Quantum bond vibrations in a C₁₁H₁₁⁺ skeleton with one seven-membered ring

In a Su–Schrieffer–Heeger model without Coulomb terms, 10 π electrons in all, each of spin ½, move on 11 carbon atoms, bonded along 1–2–3–4–5–6–7–8–9–10–11–5. The one-electron matrix h has −t on each of the 11 bonds, and each t is the coordinate of its own untruncated oscillator, with the potential (t − 1)²/κ and the quantum ω. In units of an unstrained bond's hopping, κ = 1 and ω = 0.2. Enclose the ground energy E, counted from the free oscillators' zero-point energy.

Bounds are rounded outwards (lower ones down, upper ones up), and both terms of a bond's energy are rounded so as to lower it. The tables' gaps come from the printed numbers.

At t = 1, det(x + h) = (x³ + x² − 2x − 1)(x⁸ − x⁷ − 8x⁶ + 7x⁵ + 19x⁴ − 13x³ − 14x² + 5x + 2). The occupied Hückel levels are −2.143, −1.689, −1.326, −1.247, −0.574, which before rounding give −13.959. A Lewis structure that doubles 2–3, 4–5, 6–7, 8–9, 10–11, at t = 2, gives E ≤ −5·3 = −15.

At any geometry the electrons' energy is at least −tr|X| − μ, with X = h − μ, and tr|X| ≤ tr(A + XA⁻¹X)/2 for every matrix A > 0. That is quadratic in the t's, so H lies above a set of softened harmonic oscillators. For μ = 0 and a diagonal A, each atom adds −A/2. A bond gains −ct², with c the mean of 1/A on its two atoms, and its ground energy is −c/(1 − κc) + (ω/2)(√(1 − κc) − 1).
A = 2.4, as in McClelland's bound, gives E ≥ −11·1.2 − 11(0.7143 + 0.0237) = −21.318. Better, take A = 1.9 on the one atom with one bond, 2.4 on the nine atoms with two bonds and 2.8 on the one atom with three bonds:
one bond of type 1–2: c = 215/456, 1 − κc = 241/456, energy −0.8922 − 0.0274
seven bonds of type 2–2: c = 5/12, 1 − κc = 7/12, energy −0.7143 − 0.0237
three bonds of type 2–3: c = 65/168, 1 − κc = 103/168, energy −0.6311 − 0.0217
So E ≥ −(1·1.9 + 9·2.4 + 1·2.8)/2 − 1·0.9196 − 7·0.738 − 3·0.6528 = −21.194.

From above, relaxing the bonds to t = 1 + κp, with p the bond order, moves the levels to −3.43, −2.78, −2.16, −2.06, −1.21, at an elastic cost of 4.683. From the unrounded levels, that determinant gives E ≤ −18.586, and mixing in states with one phonon and one electron–hole pair gives E ≤ −18.667 (30 ms). The unrounded levels' HOMO–LUMO gap goes from 0.841 to 1.739. The tables give upper minus lower bound relative to the upper bound's gain over Hückel, here 4.708. The choice A = |X|, with μ at the Fermi level, makes the inequality exact at one geometry. At the relaxed one its diagonal is 1.80, 2.29, 2.12, 2.14, 2.43, 2.10, 2.17, 2.15, 2.15, 2.17, 2.10. The first two rows are worked above, and each later bound is a separate certificate with a full matrix A.
A | E ≥ | gap
a number | −21.318 | 56%
by number of bonds | −21.194 | 54%
|X| with every t ≈ 1.63 | −20.926 | 48%
|X| at the relaxed geometry | −18.990 | 6.9%
optimized (30 ms) | −18.977 | 6.6%

At the relaxed geometry the comparison potential touches the true one and is convex, so for classical nuclei that geometry is the global minimum (to 10⁻⁶ in energy). The optimized A leaves frequencies of 0.51, 0.54, 0.57, 0.58, 0.64, 0.65, 0.68, 0.74, 0.75, 0.77, 0.79 times ω. Against the determinant it loses 0.391, 2.5% of that in the potential's minimum and 97.5% in zero-point energy, while the phonon admixture gains 0.081. Uncertified:
bonds | Hückel p | relaxed t | mean t in the lower bound
1–2 | 0.87 | 1.93 | 1.90
2–3 | 0.49 | 1.36 | 1.38
3–4 | 0.78 | 1.86 | 1.82
4–5 | 0.47 | 1.38 | 1.40
5–6, 5–11 | 0.56 | 1.59 | 1.56
6–7, 10–11 | 0.67 | 1.68 | 1.67
7–8, 9–10 | 0.62 | 1.61 | 1.60
8–9 | 0.66 | 1.67 | 1.65

one change | range of relaxed t | E ≥, relaxed A | E ≥, optimized A | E ≤ | gap
ω = 0.03 | as above | −18.647 | −18.647 | −18.599 | 1.0%
ω = 0.3 | as above | −19.192 | −19.165 | −18.703 | 9.7%
ω = 0.5 | as above | −19.596 | −19.529 | −18.768 | 16%
ω = 1 | as above | −20.605 | −20.385 | −18.901 | 30%
κ = 0.1 | 1.05 to 1.09 | −14.472 | −14.471 | −14.428 | 9.2%
κ = 0.2 | 1.09 to 1.18 | −14.981 | −14.979 | −14.898 | 8.6%
κ = 0.3 | 1.13 to 1.27 | −15.487 | −15.484 | −15.368 | 8.2%
κ = 1.2 | 1.41 to 2.13 | −19.985 | −19.968 | −19.614 | 6.3%
κ = 1.5 | 1.47 to 2.42 | −21.478 | −21.455 | −21.039 | 5.9%